The Si–P spin correlation in triplet SiP⁺ from density matrices under an energy cap

SiP⁺ has a bond of 2.23 Å, with z pointing from Si to P. Ĥ is the Coulomb Hamiltonian of 8 electrons (20 more are frozen) in 8 orbitals: 7σ² 8σ² 9σ² 3π² of Hartree–Fock (ROHF) in cc-pVTZ, and the 3 virtual combinations closest to the STO-3G space. Its rounded integrals define a finite-basis problem, not the continuum one. Energies are in mEh, with totals counted from E(ROHF) = −629.344 Eh. The spin-averaged Fock levels are 7σ −1021 (70% on P), 8σ −781 (62% on Si), 9σ −582 (52% on Si), 3π −414 (84% on P), 4π −112 (84% on Si) and 10σ 95 (56% on Si). Percentages are uncertified weights of orbitals on atoms and, below, of vectors in excitations i → a of the ROHF determinant (only the largest are listed).

ψ is the lowest of 584 ³A₂ states (in C₂v), and A is the Si–P spin correlation, the scalar product of the valence spins on the two atoms. Operators are projected on these states. Atomic orbitals are the valence STO-3G functions, projected on the active orbitals and Löwdin-orthogonalized. Enclose ⟨A⟩ in ψ by semidefinite programs over the 352 elements of the spin-averaged one- and two-electron density matrices, given the electron number N, the spin S and an upper bound U on the energy. Only the mean of S² is imposed, which is weaker than working in the state of largest S_z. Bounds are rounded outwards. Widths are taken from the printed bounds; other table entries, intermediate steps and diagnostics use unrounded values.

On the ³A₂ states, verified factorizations give A₋ = −3 ≤ A ≤ A₊ = 0.25. Every state has ⟨O†O⟩ ≥ 0 for O ~ aa (D), a†a† (Q) and a†a (G), and ⟨O†O + OO†⟩ ≥ 0 for aaa (T1) and a†aa (T2). For O ~ a†a that keep its spin and spatial symmetry, the eigenstate ψ also obeys 8 Brillouin equations ⟨[Ĥ, O]⟩ = 0 (B) and, being the lowest, stability, ⟨[O†, [Ĥ, O]]⟩ ≥ 0 (St). So ⟨A⟩ lies between the extremes of A over all density matrices that pass these tests and have ⟨Ĥ⟩ ≤ U; no gap is needed. With U = −50.96, from full CI, verified dual solutions give these intervals, whose widths are in units of 0.0680, the distance from ROHF's −0.3030 to the uncertified true −0.3710:
conditions | largest block | seconds | energy ≥ | ⟨A⟩ | width
D and occupations ≤ 2 | 16 | 0.35 | −2335 | [−6.76, 4.76] | 170
DQ | 16 | 0.42 | −1290 | [−4.68, 4.76] | 140
DQG | 24 | 0.93 | −89 | [−1.51, 0.00] | 22
DQG + B | 24 | 0.87 | −89 | [−1.48, 0.00] | 22
DQG + T1 + T2 | 160 | 21 | −59.9 | [−0.81, −0.23] | 8.5
DQG + T1 + T2 + B | 160 | 26 | −59.9 | [−0.81, −0.23] | 8.5

B removes under 3% of the DQG width. It cannot raise the energy bound, since the relaxed set is closed under orbital rotations. T1 and T2 take the distance from that bound to U from 38.04 to 8.94, for which a square-root law predicts a width of 1.51×√(8.94/38.04) ≈ 0.73; it is 0.58. Keeping occupations between 0 and 2, DQG + B gives [−1.92, 0.06] without D, [−1.77, 0.19] without Q and [−4.63, 4.76] without G.

On states of this N and S, with the squares O†O sorted by O's spin, the DQG certificates read, with rounded multipliers, A + 1.51 ⪰ 0.0110(U − Ĥ) + squares, whose mean in ψ includes 61% from singlet G, 16% from singlet D and 11% from triplet G; and 0.00 − A ⪰ 0.00643(U − Ĥ) + squares, whose mean in ψ includes 45% from singlet G, 32% from triplet G and 14% from singlet Q. DQG's extreme one-electron density matrices (uncertified) differ most in:
element | at the minimum | in ψ | at the maximum
9σ | 1.156 | 1.960 | 1.718
4π (one orbital) | 0.266 | 0.040 | 0.100
3π (one orbital) | 1.236 | 0.992 | 1.075
3π–4π | 0.217 | 0.044 | 0.120
The minimum has |⟨[Ĥ, O]⟩| = 47 for the rotation of 7σ into 9σ, and a violated doublet T2 condition, led by a†(8σ) a(4π) a(8σ). The maximum has |⟨[Ĥ, O]⟩| = 25 for the rotation of 7σ into 10σ, and a violated doublet T2 condition, led by a†(3π) a(3π) a(4π).

Looser caps give these intervals, beside the extremes over genuine states under the same cap:
cap U | all ³A₂ states (uncertified) | DQG | DQG + B | DQG + B + St
none | – | [−5.01, 0.51] | [−5.01, 0.51] | [−5.01, 0.51]
0 (ROHF) | [−0.77, −0.02] | [−1.99, 0.21] | [−1.94, 0.20] | [−1.94, 0.20]
−48.4 (CISD) | [−0.46, −0.28] | [−1.53, 0.02] | [−1.50, 0.01] | [−1.50, 0.01]
−50.96 (full CI) | [−0.3759, −0.3661] | [−1.51, 0.00] | [−1.48, 0.00] | [−1.48, 0.00]

Every interval contains the ROHF value, −0.303, so the direction of the correlation shift is not decided. ⟨A⟩ is negative, as DQG + T1 + T2 is the first to prove.